Intermediate Hamiltonians for a Molière-type screened nucleus

In the continuum in three dimensions, H = −½∇² + V(r) in atomic units, with V(r) = −12(0.35e^(−r) + 0.55e^(−4r) + 0.1e^(−20r))/r. Bound the lowest level E with ℓ = 0 and with ℓ = 1, by splitting off a solvable Coulomb Hamiltonian H₀ and projecting the rest on N functions. Errors, in brackets, are relative to the binding energy.

Bounds are rounded outwards (lower ones down, upper ones up), and the Sturmians' κ and Z in the safe direction. Errors come from the printed numbers.

Write H = H₀ + W with W > 0. By Cauchy–Schwarz, W ≥ Σ|i⟩(B⁻¹)ᵢⱼ⟨j| for any N functions, where Bᵢⱼ = ⟨i|1/W|j⟩. Bazley takes H₀'s lowest eigenstates, so the levels are bounded below by those of an N×N matrix, but capped at the first level of H₀ that is left out. Ritz's upper bound uses ⟨i|W|j⟩ in place of B⁻¹. Integrals and eigenvalues are enclosed in interval arithmetic, and errors are measured from the middle of a validated node count's interval. The tables give that matrix's lowest eigenvalue, the cap, and the resulting bounds.

For ℓ = 0, −37.4357089 < E < −37.4357088, and the next level is between −1.4633 and −1.4632. The base potential −12/r leaves W = 3(4 − 1.4e^(−r) − 2.2e^(−4r) − 0.4e^(−20r))/r. H₀'s levels begin −72, −18 and −8, and its first two reduced radial functions are r e^(−12r) and (1 − 6r)r e^(−6r). In the first, ⟨1/W⟩ ≈ 0.02958295, whose inverse 33.8033 replaces ⟨W⟩ = 649953792/18528125 ≈ 35.0793. For N = 2, with normalized functions, B ≈ [[0.02958295, −0.003705436], [−0.003705436, 0.05845382]] and B⁻¹ ≈ [[34.0738, 2.15997], [2.15997, 17.2444]].
N | matrix's lowest | cap | lower | Ritz | lower, next level
1 | −38.197 | −18 | −38.20 (2.0%) | −36.92 (1.4%) | −18.0 (1130%)
2 | −38.051 | −8 | −38.06 (1.7%) | −37.18 (0.68%) | −8.00 (447%)
3 | −38.017 | −4.5 | −38.02 (1.6%) | −37.22 (0.58%) | −4.50 (208%)
4 | −38.003 | −2.88 | −38.01 (1.5%) | −37.23 (0.55%) | −2.88 (97%)
6 | −37.993 | −72/49 | −38.00 (1.5%) | −37.24 (0.52%) | −1.520 (3.9%)

Bound Coulomb states are not complete, but the Sturmians Sₙ, which are r e^(−κr) times Laguerre polynomials orthonormal in the weight 1/r, are. With a base −Z/r, they make H₀ + ½κ² diagonal, with entries κ(n + 1) − Z for n = 0, 1, …. Projecting W on Sₙ/r then proves E ≥ −½κ² if that diagonal plus B⁻¹ is positive, and no omitted entry is negative. Any Z ≥ 12 keeps W positive, and Z is taken about as large as the omitted entries allow. The Ritz column uses its own κ, at which −½κ² is its result. For N = 1, κ = 8.701 and Z = 17.3 give the entries −8.599 and 0.102, and B⁻¹ ≈ 8.59947 lifts the first to 0.00047. For N = 2, κ = 8.6583 and Z = 25 give the entries −16.3417, −7.6834 and 0.9749. Then B ≈ [[0.060749609, 0.0057284150], [0.0057284150, 0.056157124]], and the sum [[0.2791841, −1.695445], [−1.695445, 10.29673]] has determinant 0.00015.
N | κ | Z | lower | Sturmian Ritz | time
1 | 8.701 | 17.3 | −37.86 (1.1%) | −34.0 (9.2%) | 70 ms
2 | 8.6583 | 25 | −37.484 (0.13%) | −37.10 (0.90%) | 0.5 s
3 | 8.65334 | 34 | −37.4402 (0.012%) | −37.390 (0.12%) | 0.3 s
4 | 8.6529 | 43 | −37.43634 (0.0017%) | −37.4278 (0.021%) | 0.4 s
6 | 8.6528311 | 60 | −37.435744 (0.000094%) | −37.43526 (0.0012%) | 0.8 s
From below, one Sturmian beats the best result with six bound states.

For ℓ = 1, −0.3462 < E < −0.3461. With the base −12/r, H₀'s levels begin −18, −8 and −4.5, and its first two reduced radial functions are r²e^(−6r) and (1 − 2r)r²e^(−4r). In the first, ⟨1/W⟩ ≈ 0.0522070, whose inverse 19.1545 replaces ⟨W⟩ ≈ 20.5160. For N = 2, with normalized functions, B ≈ [[0.05220697, −0.01120630], [−0.01120630, 0.1002045]] and B⁻¹ ≈ [[19.6257, 2.19482], [2.19482, 10.2250]].
N | matrix's lowest | cap | lower | Ritz
1 | 1.155 | −8 | −8.00 (2210%) | 2.52 (828%)
2 | −0.2898 | −4.5 | −4.50 (1200%) | −0.239 (31%)
3 | −0.35240 | −2.88 | −2.88 (732%) | −0.319 (7.8%)
4 | −0.3572 | −2 | −2.00 (478%) | −0.332 (4.1%)
6 | −0.3572 | −9/8 | −1.125 (225%) | −0.332 (4.1%)
The cap sets the lower bound on E at N = 1, 2, 3, 4 and 6.

With Sturmians, the entries are κ(n + 2) − Z. For N = 1, κ = 4 and Z = 12 give the entries −4 and 0, and B⁻¹ ≈ 7.65104 lifts the first to 3.7. For N = 2, κ = 3 and Z = 12 give the entries −6, −3 and 0. Then B ≈ [[0.1170958, 0.02033901], [0.02033901, 0.1174516]], and the sum [[2.80485, −1.52473], [−1.52473, 5.77818]] has determinant 14.
N | κ | Z | lower | Sturmian Ritz | time
1 | 4 | 12 | −8.00 (2210%) | none found | 70 ms
2 | 3 | 12 | −4.50 (1200%) | none found | 0.2 s
3 | 2.4 | 12 | −2.88 (732%) | none found | 0.3 s
4 | 2 | 12 | −2.00 (478%) | none found | 0.4 s
6 | 1.5 | 12 | −1.125 (225%) | none found | 0.7 s
From below, these Sturmians don't beat the best result with six bound states.